Quantum Max Cut on a graph with 6 vertices and 7 edges, with weights

On 6 qubits, hᵢⱼ = (1 − SWAPᵢⱼ)/2 projects on a singlet. Bound the top eigenvalue λ of Σ w hᵢⱼ over the 7 edges:
w = 3 on 1–2, 2–3, 2–6, 4–5
w = 2 on 3–4, 4–6
w = 1 on 5–6

Bounds are rounded outwards (lower ones down, upper ones up). Percentages come from the printed bounds, and the share of λ that the matching achieves is rounded down.

Any state's score bounds λ from below. A maximum cut, {1,3,5,6} | {2,4}, misses 5–6, and scores 16/2 as a product state. Singlets on the matching 2–6, 4–5 leave 1/4 on the other edges, and score 6 + 11/4 = 8.75.

From above, a star of d edges has Σh ≤ (d+1)/2, so the positive parts of 2⟨h⟩ − 1 form a fractional matching. Its dual, yᵢ + yⱼ ≥ w with y = 3 on {2}, 2 on {4} and 1 on {5} (0 elsewhere), gives λ ≤ (17 + 6)/2 = 11.5.

Squares of Hermitian operators are nonnegative, and expand by h² = h and {hᵢⱼ, hᵢₖ} = (hᵢⱼ + hᵢₖ − hⱼₖ)/2.
  (2 − (h₁₂ + h₂₃ + h₂₆))² = 4 − 2(h₁₂ + h₂₃ + h₂₆) − 0.5(h₁₃ + h₁₆ + h₃₆), weight 81
  (6 − 3h₃₄ − 4h₄₅ − 2h₄₆)² = 36 − 18h₃₄ − 22h₄₅ − 13h₄₆ − 6h₃₅ − 3h₃₆ − 4h₅₆, weight 6
  (3 − 2(h₄₅ + h₄₆ + h₅₆))² = 9 − 6(h₄₅ + h₄₆ + h₅₆), weight 5
The weighted sum is ≥ 0, with constant 81×4 + 6×36 + 5×9 = 585. Dropping non-edges, each coefficient of −h should reach 54w:
  1–2: 81×2 = 162
  2–3: 81×2 = 162
  2–6: 81×2 = 162
  3–4: 6×18 = 108
  4–5: 6×22 + 5×6 = 162
  4–6: 6×13 + 5×6 = 108
  5–6: 6×4 + 5×6 = 54
So λ ≤ 585/54 < 10.8334.

Diagonalization certifies 10.68617 ≤ λ ≤ 10.68618. Measured from the lower end, the stars are 7.6% off and these squares 1.4%. At level k of a hierarchy, a semidefinite program finds the best sum of squares of degree-k polynomials in Paulis or swaps:
  Pauli level 1 (15 moments): λ ≤ 15.5001, 45% off
  swap level 1 (60 moments): λ ≤ 10.7021, 0.15% off
  Pauli level 2 (60 moments): λ ≤ 10.6887, 0.024% off
  swap level 2 (75 moments, 0.2 s): λ ≤ 10.68618, <0.001% off

Uncertified ⟨h⟩ at swap level 1 (in brackets, the top eigenstate): 0.67 (0.67) on 1–2, 0.65 (0.64) on 2–3, 0.67 (0.67) on 2–6, 0.57 (0.55) on 3–4, 0.82 (0.84) on 4–5, 0.54 (0.52) on 4–6, 0.06 (0.06) on 5–6.

Total spin 3 scores 0. For each lower total spin S, the top eigenvalue, and its bound from swap level 1 with ⟨hS²⟩ = S(S+1)⟨h⟩ imposed:
  S = 2, irrep [5,1], dimension 6 − 1 = 5: 6.460; bound 6.461
  S = 1, irrep [4,2], dimension 15 − 6 = 9: 10.686; bound 10.695
  S = 0, irrep [3,3], dimension 20 − 15 = 5: 9.811; bound 9.812
Only S = 1 has a bound reaching λ.

By the printed squares alone, the matching achieves 8.75/10.8334 ≥ 80.7% of λ.